The spinless Salpeter equation for a particle of mass 0.5 in a potential that changes its power

In the continuum in three dimensions (ħ = c = 1), H = √(p² + 0.25) + V(r), with V = 30r⁴/(1 + r²). Bound the lowest level E for ℓ = 0, 1 and 3. Gaps are relative to the kinetic energy, without the rest mass.

Bounds are rounded outwards (lower ones down, upper ones up). Gaps and other percentages come from the printed numbers.

Two local substitutes for the root give lower bounds. One is Herbst's inequality, which in the sector ℓ is |p| ≥ C/r with C = 2Γ(ℓ/2 + 1)²/Γ(ℓ/2 + ½)². It's applied after √(p² + 0.25) ≥ s|p| + 0.5√(1 − s²) for any s in [0, 1]. The other uses that the square root is operator monotone: for any φ(r), 0.25 + p² ≥ M = 0.25 + φ′ + (2ℓ + 2)φ/r − φ², so H ≥ V + √M if M ≥ 0. From above, the root lies below each tangent (0.25 + p² + μ²)/(2μ), which gives a Schrödinger operator, and Ritz's method can take it exactly in momentum space. All bounds are proved in interval arithmetic. Brackets show the gap to the best bound on the other side.

For ℓ = 0, where the kinetic energy is about 2.98 (uncertified):
- With C = 2/π and s = 0.97, V + 0.97C/r ≥ 2.161, with its minimum at r ≈ 0.36, and the mass adds about 0.122, so E ≥ 2.28 (73%).
- φ = 1.7r/(0.25 + r²) gives M = 0.25 + 5.1/(0.25 + r²) − 6.29r²/(0.25 + r²)² and E ≥ 3.25 (40%), tightest at r ≈ 0.40.
- φ = 1.9r/(0.25 + r²) − 0.15r/(0.04 + r²) gives M = 0.25 − 0.45/(0.04 + r²) + 5.7/(0.25 + r²) + 0.2775r²/(0.04 + r²)² + 0.57r²/((0.04 + r²)(0.25 + r²)) − 7.41r²/(0.25 + r²)² and E ≥ 3.31 (38%), tightest at r ≈ 0.39.
- The best φ solves a Klein–Gordon problem: a validated node count shows 0.25 + p² ≥ max(3.81 − V, 0)², so E ≥ 3.81 (21%).
- The nonrelativistic tangent μ = 0.5 adds 0.5 to the level of p² + V, at most 9.929, so E ≤ 10.43 (222%).
- The tangent μ = 3.7 adds about 1.884 to the level of p²/7.4 + V, at most 2.828, so E ≤ 4.72 (31%).
- The radial function e^(−4.4r) has ⟨V⟩ ≈ 1.132 and ⟨p²⟩ = 19.36, so Jensen's inequality would put its kinetic term below 4.429. Its momentum density, ∝ p²/(p² + 19.36)⁴, gives about 3.781, so E ≤ 4.92 (37%).
- Polynomials of 4, 6 and 8 terms times e^(−12r) give E ≤ 4.4725, 4.4441 and 4.4435 (2.0 s).
So 3.81 ≤ E ≤ 4.4435, a gap of 21%. The last Ritz step gained under 0.1% of that.

For ℓ = 1, where the kinetic energy is about 4.62 (uncertified):
- With C = π/2 and s = 1, V + C/r ≥ 4.511, with its minimum at r ≈ 0.44, so E ≥ 4.51 (45%).
- φ = 4.4e^(−0.5r) gives M = 0.25 + 17.6e^(−0.5r)/r − 2.2e^(−0.5r) − 19.36e^(−r) and E ≥ 5.19 (30%), tightest at r ≈ 0.45.
- φ = 4.4e^(−0.5r) − 91r e^(−10r) gives M = 0.25 + 17.6e^(−0.5r)/r − 2.2e^(−0.5r) − 19.36e^(−r) − 455e^(−10r) + 910r e^(−10r) + 800.8r e^(−10.5r) − 8281r²e^(−20r) and E ≥ 5.47 (24%), tightest at r ≈ 0.11 and 0.46.
- The best φ gives E ≥ 6.23 (7.5%).
- The nonrelativistic tangent μ = 0.5 adds 0.5 to the level of p² + V, at most 18.031, so E ≤ 18.54 (266%).
- The tangent μ = 5.3 adds about 2.674 to the level of p²/10.6 + V, at most 4.143, so E ≤ 6.82 (13%).
- The radial function r e^(−6r) has ⟨V⟩ ≈ 1.580 and ⟨p²⟩ = 36, so Jensen's inequality would put its kinetic term below 6.021. Its momentum density, ∝ p⁴/(p² + 36)⁶, gives about 5.461, so E ≤ 7.05 (18%).
- Polynomials of 4, 6 and 8 terms times r e^(−12r) give E ≤ 6.5863, 6.5765 and 6.5747 (1.8 s).
So 6.23 ≤ E ≤ 6.5747, a gap of 7.5%. The last Ritz step gained 0.52% of that.

For ℓ = 3, where the kinetic energy is about 7.51 (uncertified):
- With C = 9π/8 and s = 1, V + C/r ≥ 8.516, with its minimum at r ≈ 0.53, so E ≥ 8.51 (24%).
- φ = 38r e^(−2r) gives M = 0.25 + 342e^(−2r) − 76r e^(−2r) − 1444r²e^(−4r) and E ≥ 9.29 (14%), tightest at r ≈ 0.56.
- φ = 46r e^(−2r) − 35r e^(−5r) gives M = 0.25 + 414e^(−2r) − 92r e^(−2r) − 2116r²e^(−4r) − 315e^(−5r) + 175r e^(−5r) + 3220r²e^(−7r) − 1225r²e^(−10r) and E ≥ 9.54 (11%), tightest at r ≈ 0.57.
- The best φ gives E ≥ 10.21 (1.7%).
- The nonrelativistic tangent μ = 0.5 adds 0.5 to the level of p² + V, at most 35.941, so E ≤ 36.45 (349%).
- The tangent μ = 8.2 adds about 4.115 to the level of p²/16.4 + V, at most 6.434, so E ≤ 10.55 (4.5%).
- The radial function r³ e^(−8.8r) has ⟨V⟩ ≈ 2.4281 and ⟨p²⟩ = 77.44, so Jensen's inequality would put its kinetic term below 8.815. Its momentum density, ∝ p⁸/(p² + 77.44)¹⁰, gives about 8.3422, so E ≤ 10.78 (7.6%).
- Polynomials of 4, 6 and 8 terms times r³ e^(−20r) give E ≤ 10.7656, 10.3390 and 10.3378 (2.2 s).
So 10.21 ≤ E ≤ 10.3378, a gap of 1.7%. The last Ritz step gained 0.94% of that.

The step from ℓ = 0 to ℓ = 1 is therefore between 1.78 and 2.77.